Positive kernels for the spin-½ chain with Heisenberg couplings (1/r)(3/4)^(r − 1) and short-range Heisenberg bonds

Each site n ∈ ℤ has a spin Sₙ of length ½ (ħ = 1), and

H = Σₙ Σᵣ J(r) Sₙ·Sₙ₊ᵣ + Σₙ [−1.5 Sₙ·Sₙ₊₁],

with J(r) = (1/r)(3/4)^(r − 1) for every r ≥ 1. Bound the ground-state energy per site, e, with no cut-off on the range.

Bounds are rounded outwards (lower ones down, upper ones up), and each term of a lower bound, such as the self-energy, is rounded down. Gaps and percentages come from the printed numbers.

For a block of ℓ adjacent spins with total spin T, let Q(ℓ) = T² ≥ 0. Summed over positions, it holds each pair at distance r < ℓ with weight 2(ℓ − r), and each Sₙ² with weight ℓ. Since J = 1, 3/8, 3/16, 27/256, 81/1280, 81/2048, … is convex, the numbers a(ℓ) = [J(ℓ − 1) − 2J(ℓ) + J(ℓ + 1)]/2 are positive: a(4) = 51/2560, a(5) ≈ 0.00923, a(6) ≈ 0.00480, a(7) ≈ 0.00269, …. Per site, the sum of a(ℓ)Q(ℓ) over ℓ ≥ 4 is ½G(0) Sₙ² + Σᵣ G(r) Sₙ·Sₙ₊ᵣ, where G equals J for r ≥ 3 and continues inwards along a straight line, G(2) = 69/256, G(1) = 45/128 and G(0) = 111/256. G is called a positive kernel because this operator is nonnegative. Odd blocks have half-integer spin and Q ≥ 3/4, so it is even at least (3/4)[a(5) + a(7) + …] ≥ 0.0102.

Taking that operator out of H leaves J − G = 83/128 at r = 1 and 27/256 at r = 2, the short-range terms, and the self-energy −(111/512) Sₙ² = −333/2048. Apart from that constant, this is the sum of the translates of

K = −(109/256) (S₁·S₂ + S₂·S₃) + (27/256) S₁·S₃,

and so at least K's lowest level per site. The sectors of K begin at −81/1024 ≈ −0.079 for total spin ½ (2 multiplets) and −191/1024 ≈ −0.18652 for 3/2 (1). So e ≥ −0.1866 − 0.1626 + 0.0102 = −0.339.

A matrix-product state of bond dimension 24, with blocks of over 49 spins bounded piecewise by Cauchy–Schwarz, gives e ≤ −0.2037. It has ⟨Q(4)⟩ = 2.24, ⟨Q(5)⟩ = 1.89, ⟨Q(6)⟩ = 1.70, ⟨Q(7)⟩ = 1.82 and ⟨Q(12)⟩ = 1.98. Its Σ a(ℓ)[⟨Q(ℓ)⟩ − min Q(ℓ)] over 4 ≤ ℓ ≤ 49 is 0.074, which is 55% of the gap from −0.2037 down to −0.339.

Using only blocks with ℓ ≥ 6 gives G(0), …, G(4) ≈ 0.1819, 0.1582, 0.1345, 0.1107, 0.0870, so J − G ≈ 0.8418, 0.2405, 0.0768, 0.0185. Sharing each remaining term unevenly among its copies on five spins gives

K = −0.1097 S₁·S₂ − 0.2194 S₂·S₃ − 0.2194 S₃·S₄ − 0.1097 S₄·S₅ + (481/6000) S₁·S₃ + (481/6000) S₂·S₄ + (481/6000) S₃·S₅ + 0.0384 S₁·S₄ + 0.0384 S₂·S₅ + 0.0185 S₁·S₅.

The sectors of K begin at −0.18854 for total spin ½, −0.146 for 3/2 and −0.0806 for 5/2. So e ≥ −0.1886 − 0.0683 (self-energy) + 0.0032 (odd blocks) − 0.0001 (rounding of the couplings) = −0.2538.

Below, couplings that fit in a cluster are bounded by minimizing over density matrices with equal left and right marginals. The longer ones are each set to their least value, −0.75 J(r), or absorbed in a kernel that equals J at those distances. It is the straight line, or an optimized one that may hold any squares of weighted sums of 25 adjacent spins and reweight the odd blocks. A gap is the distance to −0.2037 as a fraction of |e| ≈ 0.2037.

spins | ΣJ beyond the cluster | bond by bond | gap | straight line | gap | optimized | gap | its time
3 | 0.47 | −0.637 | 213% | −0.339 | 66% | −0.254 | 25% | 0.1 s
4 | 0.29 | −0.496 | 143% | −0.257 | 26% | −0.249 | 22% | 0.1 s
5 | 0.18 | −0.416 | 104% | −0.2535 | 24% | −0.248 | 22% | 0.1 s
6 | 0.12 | −0.360 | 77% | −0.2535 | 24% | −0.248 | 22% | 0.2 s
7 | 0.078 | −0.289 | 42% | −0.229 | 12% | −0.225 | 10% | 0.5 s
8 | 0.052 | −0.260 | 28% | −0.218 | 7.0% | −0.216 | 6.0% | 0.3 s
9 | 0.035 | −0.239 | 17% | −0.216 | 6.0% | −0.214 | 5.1% | 0.6 s
10 | 0.024 | −0.234 | 15% | −0.215 | 5.5% | −0.2136 | 4.9% | 7 s

Altogether −0.2136 ≤ e ≤ −0.2037. The lower bound comes from the table's optimized entry for ten spins, by a separate certificate that is not printed. On ten spins the optimized kernel leaves a gap of 0.0099, 3.1 times smaller than the 0.0303 from bounding far bonds one by one. The kernels there, and the uncertified means of Sₙ·Sₙ₊ᵣ, are:

r | J | straight-line G | optimized G | mean with the optimized G | in the trial state
0 | – | 0.0314 | 0.0306 | – | –
1 | 1.0 | 0.0290 | 0.0295 | 0.127 | 0.122
2 | 0.38 | 0.0266 | 0.0278 | −0.200 | −0.205
3 | 0.19 | 0.0242 | 0.0257 | −0.391 | −0.338
4 | 0.11 | 0.0218 | 0.0234 | −0.157 | −0.130
5 | 0.063 | 0.0195 | 0.0208 | 0.119 | 0.084
6 | 0.040 | 0.0171 | 0.0181 | 0.241 | 0.149
7 | 0.025 | 0.0147 | 0.0154 | 0.130 | 0.066
8 | 0.017 | 0.0123 | 0.0127 | −0.143 | −0.049
9 | 0.011 | 0.0099 | 0.0100 | −0.391 | −0.095